Power iteration with two-sided bounds for the quantum Fredrickson–Andersen model on an open chain of three sites

The bonds ⟨ij⟩ are 1–2, 2–3. Each site is 0 or 1 (excited, at energy δ), and at least one is excited. A site flips with amplitude −g times its number of excited neighbours. Enclose the lowest eigenvalue E₀ for
  (a) g = 1 on site 2 and 2 elsewhere; δ = 4 on site 2 and 2 elsewhere
  (b) g = 1; δ = 2
  (c) g = 3 on site 2 and 1 elsewhere; δ = 4

Bounds are rounded outwards (lower ones down, upper ones up). Percentages come from the rounded numbers as printed.

(a) No off-diagonal element is positive, so by Perron–Frobenius some ground state is nonnegative and has every symmetry. Up to the site permutation (1 3), the amplitudes (with their weights) are ψ₁ on 100 (2), ψ₂ on 010 (1), ψ₃ on 110 (2), ψ₄ on 101 (1), ψ₅ on 111 (1). The weight w counts the configurations that share an amplitude. H is symmetric for the squared norm Σ wψ², and ⟨H⟩ = Σ wψ(Hψ)/Σ wψ². On the amplitudes, H acts as
  (Hψ)₁ = 2ψ₁ − ψ₃
  (Hψ)₂ = 4ψ₂ − 4ψ₃
  (Hψ)₃ = −ψ₁ − 2ψ₂ + 6ψ₃ − 2ψ₅
  (Hψ)₄ = 4ψ₄ − 2ψ₅
  (Hψ)₅ = −4ψ₃ − 2ψ₄ + 8ψ₅

For any positive ψ, E₀ lies between the least and the greatest ratio Hψ/ψ (Collatz–Wielandt), taken entry by entry. A well-chosen constant minus H amplifies the ground state. Apply 7 − H repeatedly, removing common factors. Each row gives valid bounds, rounded outwards, with the first entry that sets each, and the best are kept:
ψ | Hψ | least ratio | greatest ratio
(1, 1, 1, 1, 1) | (1, 0, 1, 2, 2) | 0.0000 (ψ₂) | 2.0000 (ψ₄)
(6, 7, 6, 5, 5) | (6, 4, 6, 10, 6) | 0.5714 (ψ₂) | 2.0000 (ψ₄)
(36, 45, 36, 25, 29) | (36, 36, 32, 42, 38) | 0.8000 (ψ₂) | 1.6800 (ψ₄)
(216, 279, 220, 133, 165) | (212, 236, 216, 202, 174) | 0.8458 (ψ₂) | 1.5188 (ψ₄)
The last ψ has ⟨H⟩ = 308044/312867 ≤ 0.9846.

Hence 0.8458 ≤ E₀ ≤ 0.9846, a gap of 14% of the trial energy's depth below the best unsymmetrized configuration (at 2). Numerically (uncertified) E₀ ≈ 0.9756, so the lower bound has 94% of the slack.

(b) Now
  (Hψ)₁ = 2ψ₁ − ψ₃
  (Hψ)₂ = 2ψ₂ − 2ψ₃
  (Hψ)₃ = −ψ₁ − ψ₂ + 4ψ₃ − ψ₅
  (Hψ)₄ = 4ψ₄ − 2ψ₅
  (Hψ)₅ = −2ψ₃ − 2ψ₄ + 6ψ₅

Apply 5 − H repeatedly:
ψ | Hψ | least ratio | greatest ratio
(1, 1, 1, 1, 1) | (1, 0, 1, 2, 2) | 0.0000 (ψ₂) | 2.0000 (ψ₄)
(4, 5, 4, 3, 3) | (4, 2, 4, 6, 4) | 0.4000 (ψ₂) | 2.0000 (ψ₄)
(16, 23, 16, 9, 11) | (16, 14, 14, 14, 16) | 0.6086 (ψ₂) | 1.5556 (ψ₄)
(64, 101, 66, 31, 39) | (62, 70, 60, 46, 40) | 0.6930 (ψ₂) | 1.4839 (ψ₄)
(258, 435, 270, 109, 155) | (246, 330, 232, 126, 172) | 0.7586 (ψ₂) | 1.1560 (ψ₄)
The last ψ has ⟨H⟩ = 436160/504059 ≤ 0.8653.

Hence 0.7586 ≤ E₀ ≤ 0.8653, a gap of 9.4% of the trial energy's depth below the best unsymmetrized configuration (at 2). Numerically E₀ ≈ 0.8575, so the lower bound has 93% of the slack.

(c) Now
  (Hψ)₁ = 4ψ₁ − 3ψ₃
  (Hψ)₂ = 4ψ₂ − 2ψ₃
  (Hψ)₃ = −3ψ₁ − ψ₂ + 8ψ₃ − ψ₅
  (Hψ)₄ = 8ψ₄ − 6ψ₅
  (Hψ)₅ = −2ψ₃ − 6ψ₄ + 12ψ₅

Apply 11 − H repeatedly:
ψ | Hψ | least ratio | greatest ratio
(1, 1, 1, 1, 1) | (1, 2, 3, 2, 4) | 1.0000 (ψ₁) | 4.0000 (ψ₅)
(10, 9, 8, 9, 7) | (16, 20, 18, 30, 14) | 1.6000 (ψ₁) | 3.3334 (ψ₄)
(94, 79, 70, 69, 63) | (166, 176, 136, 174, 202) | 1.7659 (ψ₁) | 3.2064 (ψ₅)
(868, 693, 634, 585, 491) | (1570, 1504, 1284, 1734, 1114) | 1.8087 (ψ₁) | 2.9642 (ψ₄)
The last ψ has ⟨H⟩ = 6957268/3374315 ≤ 2.0619.

Hence 1.8087 ≤ E₀ ≤ 2.0619, a gap of 13% of the trial energy's depth below the best unsymmetrized configuration (at 4). Numerically E₀ ≈ 2.0000, so the lower bound has 76% of the slack.